Weighted Anderson clusters for the spin-(2, ½, ½, ½) Heisenberg chain of linked tetrahedra

Each cell n ∈ ℤ has spins aₙ, bₙ, cₙ and dₙ of lengths 2, ½, ½ and ½ (ħ = 1), and

H = Σₙ [aₙ·bₙ + aₙ·cₙ + aₙ·dₙ + bₙ·cₙ + bₙ·dₙ + cₙ·dₙ + 0.25 dₙ·aₙ₊₁].

Bound the ground-state energy per cell, e, by sharing each coupling among its copies in a finite cluster, equally and then optimally.

Gaps come from the printed, rounded bounds.

If the translates of K add up to H, then e is at least K's lowest level. All bounds are verified and rounded outwards. On the consecutive sites a₁, b₁, c₁, d₁, a₂ (written a₁…a₂), equal shares give

K = a₁·b₁ + a₁·c₁ + a₁·d₁ + b₁·c₁ + b₁·d₁ + c₁·d₁ + (1/4) d₁·a₂.

The lowest sectors of K begin at −2.625 for total spin ½ (6 multiplets), −3.678 for 3/2 (8), −(49 + √177)/16 ≈ −3.89401 for 5/2 (8) and −2.433 for 7/2 (7). So e ≥ −3.895.

On a₁…c₂, equal shares give

K = (1/2) (a₁·b₁ + a₂·b₂ + a₁·c₁ + a₂·c₂ + b₁·c₁ + b₂·c₂) + a₁·d₁ + b₁·d₁ + c₁·d₁ + (1/4) d₁·a₂.

The lowest sectors of K begin at −3.667 for total spin ½ (20 multiplets), −3.8723 for 3/2 (30), −3.400 for 5/2 (31) and −2.433 for 7/2 (26). So e ≥ −3.873.

The lowest multiplet has ⟨a₁·b₁⟩ = −1.500 and ⟨a₂·b₂⟩ = −1.495; ⟨a₁·c₁⟩ = −1.500 and ⟨a₂·c₂⟩ = −1.495. To first order, moving part of a positive coupling to a copy with a higher mean raises the level. Optimizing and rounding gives

K = 0.265 a₁·b₁ + 0.735 a₂·b₂ + 0.265 a₁·c₁ + 0.735 a₂·c₂ + a₁·d₁ − 0.42 b₁·c₁ + 1.42 b₂·c₂ + b₁·d₁ + c₁·d₁ + 0.25 d₁·a₂.

The lowest sectors of K begin at −3.664 for total spin ½, −3.871 for 3/2, −3.869 for 5/2 and −3.586 for 7/2. So e ≥ −3.871.

Matrix-product states of bond dimension χ give e ≤ −3.362 (χ = 2), −3.848 (χ = 4) and −3.849 (χ = 8 to 48). For 10 of the 18 clusters tried, picked by their results, the table has the lower bound with equal shares, that level's total spin, and the bound with optimized shares. A gap is the distance to −3.849 as a fraction of |e| ≈ 3.849.

cluster | spins | states | equal shares | total spin | gap | optimized | gap | time
a₁…a₂ | 5 | 200 | −3.895 | 5/2 | 1.2% | −3.895 | 1.2% | 0.02 s
a₁…b₂ | 6 | 400 | −3.886 | 2 | 0.96% | −3.885 | 0.94% | 0.03 s
b₁…d₂ | 7 | 320 | −4.875 | 0 | 27% | −4.002 | 4.0% | 0.04 s
a₁…c₂ | 7 | 800 | −3.873 | 3/2 | 0.62% | −3.871 | 0.57% | 0.03 s
c₁…a₃ | 7 | 800 | −4.338 | 5/2 | 13% | −3.895 | 1.2% | 0.04 s
d₁…b₃ | 7 | 800 | −3.964 | 3/2 | 3.0% | −3.885 | 0.94% | 0.04 s
a₁…d₂ | 8 | 1600 | −3.894 | 1 | 1.2% | −3.865 | 0.42% | 0.1 s
a₁…a₃ | 9 | 8000 | −3.873 | 3 | 0.62% | −3.862 | 0.34% | 0.3 s
a₁…b₃ | 10 | 16000 | −3.869 | 5/2 | 0.52% | −3.861 | 0.31% | 0.9 s
b₁…d₃ | 11 | 12800 | −4.468 | ½ | 16% | −3.865 | 0.42% | 13 s

So −3.861 ≤ e ≤ −3.849. The lower bound comes from the row a₁…b₃, whose shares are listed below. Optimized, a₁…d₂ already beats the −3.869 of ten spins with equal shares. The cluster b₁…d₂, which cuts a₁·b₁, a₁·c₁, a₁·d₁ on the left and d₂·a₃ on the right, leaves an optimized gap of 0.153, which is 7.0 times the 0.022 of a₁…c₂, which cuts d₀·a₁ on the left and a₂·d₂, b₂·d₂, c₂·d₂ on the right.

On a₁…b₃, the rounded shares below, listed from left to right, prove e ≥ −3.861. At the optimum, some state of the lowest level gives all copies of a term one mean. The means are uncertified.

term | copies' means at equal shares | new shares | common mean at the optimum | trial state
aₙ·bₙ | −1.50, −1.49, −1.50 | 0.181, 0.745, 0.074 | −1.498 | −1.497
aₙ·cₙ | −1.50, −1.50 | 0.182, 0.818 | −1.498 | −1.497
aₙ·dₙ | −1.44, −1.41 | 0.753, 0.247 | −1.425 | −1.428
bₙ·cₙ | 0.25, 0.25 | 0.172, 0.828 | 0.250 | 0.250
bₙ·dₙ | 0.24, 0.24 | 0.708, 0.292 | 0.240 | 0.239
cₙ·dₙ | 0.24, 0.24 | 0.713, 0.287 | 0.240 | 0.239
dₙ·aₙ₊₁ | −0.62, −0.78 | 0.215, 0.035 | −0.679 | −0.620

Periodic rings have the uncertified energies per cell −3.8639 for 2 cells (below [−3.861, −3.849]) and −3.8510 for 3 (inside).

With coupling J on dₙ·aₙ₊₁, the cluster a₁…c₂ has these rounded best shares. The upper bounds use χ ≤ 16.

J | equal-share bound | shares of aₙ·bₙ | aₙ·cₙ | bₙ·cₙ | e ≥ | e ≤
0.125 | −3.797 | 0.26, 0.74 | 0.26, 0.74 | −0.92, 1.92 | −3.797 | −3.785
0.375 | −3.973 | 0.265, 0.735 | 0.265, 0.735 | −0.41, 1.41 | −3.970 | −3.939
0.5 | −4.093 | 0.26, 0.74 | 0.26, 0.74 | −0.9, 1.9 | −4.089 | −4.050
0.75 | −4.375 | 0.25, 0.75 | 0.25, 0.75 | −0.5, 1.5 | −4.368 | −4.318